¹¹B in Elliott's model with spin–orbit coupling and pairing: Casimir bounds

¹¹B is modelled as three protons and four neutrons in the p shell, a finite basis of three oscillator orbitals, outside ⁴He. In MeV,
H = −0.1 Q·Q − 0.5 Σl·s − 0.4 P,
where Q = Σ √(16π/5) r²Y₂ is Elliott's quadrupole operator within the shell (oscillator length 1), Σl·s is the spin–orbit coupling, and P is isovector pairing, which has the eigenvalue 3 on one fully coherent L = S = 0 pair. Bound the ground-state energy E.

Bounds are rounded outwards (lower ones down, upper ones up). Gaps come from the printed numbers.

E is at least the sum of the terms' separate minima, which group theory bounds. Q·Q = 4C − 3L(L + 1) ≤ 4C, with the SU(3) Casimir C = λ² + μ² + λμ + 3λ + 3μ. The orbital symmetry is a Young diagram of 7 boxes, with at most four columns (for the four spin–isospin states). Its greatest C comes from giving its rows to orbitals (n_z, n_x, n_y) in an extreme order, with λ = Σ(n_z − n_x) and μ = Σ(n_x − n_y). For [4 3],
4·(1,0,0) + 3·(0,1,0) = (4, 3, 0), so (λ, μ) = (1, 3) and C = 25.
The four diagrams are:
diagram | quanta | (λ, μ) | C | −0.4 C
[4 3] | (4, 3, 0) | (1, 3) | 25 | −10
[4 2 1] | 4·(1,0,0) + 2·(0,1,0) + (0,0,1) = (4, 2, 1) | (2, 1) | 16 | −6.4
[3 3 1] | 3·(1,0,0) + 3·(0,1,0) + (0,0,1) = (3, 3, 1) | (0, 2) | 10 | −4
[3 2 2] | 3·(1,0,0) + 2·(0,1,0) + 2·(0,0,1) = (3, 2, 2) | (1, 0) | 4 | −1.6

Next, l·s is 1/2 in p3/2 and −1 in p1/2. Filling in that order with protons and with neutrons, Σl·s ≤ [3·(1/2)] + [4·(1/2)] = 7/2. The SO(5) quasi-spin Casimir gives P = (7 − v)(11 − v)/8 + [t(t + 1) − T(T + 1)]/2, when v nucleons of isospin t are unpaired. For T ≥ 1/2, its greatest values are 15/2 at (v, t, T) = (1, 1/2, 1/2), 6 at (1, 1/2, 3/2), 11/2 at (3, 3/2, 1/2), 4 at (3, 1/2, 1/2) and 4 at (3, 3/2, 3/2). Together, E ≥ −10 − 0.5·(7/2) − 0.4·(15/2) = −14.75 MeV.

The density-matrix conditions DQG (⟨O†O⟩ ≥ 0 for O quadratic in the nucleon operators) and T1, T2 (⟨O†O + OO†⟩ ≥ 0 for cubic O), averaged over isospin with ⟨T²⟩ ≥ 3/4, treat the terms together. The caps Q·Q ≤ 100, Σl·s ≤ 7/2 and P ≤ 15/2 can be added to them. Gaps to the best upper bound are shares of the quadrupole energy's cap, 10 MeV, and the relaxations' means are uncertified.
method | bound | gap | ⟨Q·Q⟩ | ⟨Σl·s⟩ | ⟨P⟩ | time
separate minima | ≥ −14.75 | 26% | – | – | – | –
DQG | ≥ −15.64 | 35% | 116.79 | 0.55 | 9.21 | 30 ms
DQG, caps | ≥ −14.08 | 20% | 100.00 | 2.15 | 7.50 | 30 ms
DQG, T1, T2 | ≥ −13.74 | 16% | 97.97 | 1.18 | 8.37 | 80 ms
DQG, T1, T2, caps | ≥ −13.51 | 14% | 97.93 | 1.43 | 7.50 | 70 ms
Hartree–Fock | ≤ −9.78 | – | 74.53 | 1.07 | 4.50 | 70 ms
diagonalization | ≤ −12.13 | – | 90.38 | 0.85 | 6.69 | 9 ms

The DQG optimum exceeds Q·Q's cap by 16.79 and P's cap by 1.71. Adding one cap alone raises its bound to −14.48 for Q·Q and −14.97 for P, and the other changes nothing to these digits. With T1 and T2, the optimum exceeds P's cap by 0.87. In the best trial state, the terms fall short of their caps by 0.1·(100 − 90.38) ≈ 0.96 MeV (Q·Q), 0.5·(3.5 − 0.85) ≈ 1.33 MeV (Σl·s) and 0.4·(7.5 − 6.69) ≈ 0.32 MeV (P). In all, −13.51 ≤ E ≤ −12.13 MeV, with the lower bound from the row for DQG, T1, T2 and caps, whose own certificate isn't printed. Any other diagram raises the separate minima by at least 3.6, and E is at most 2.62 above them, so the ground state has weight at least 1 − 2.62/3.6 ≥ 0.27 in [4 3].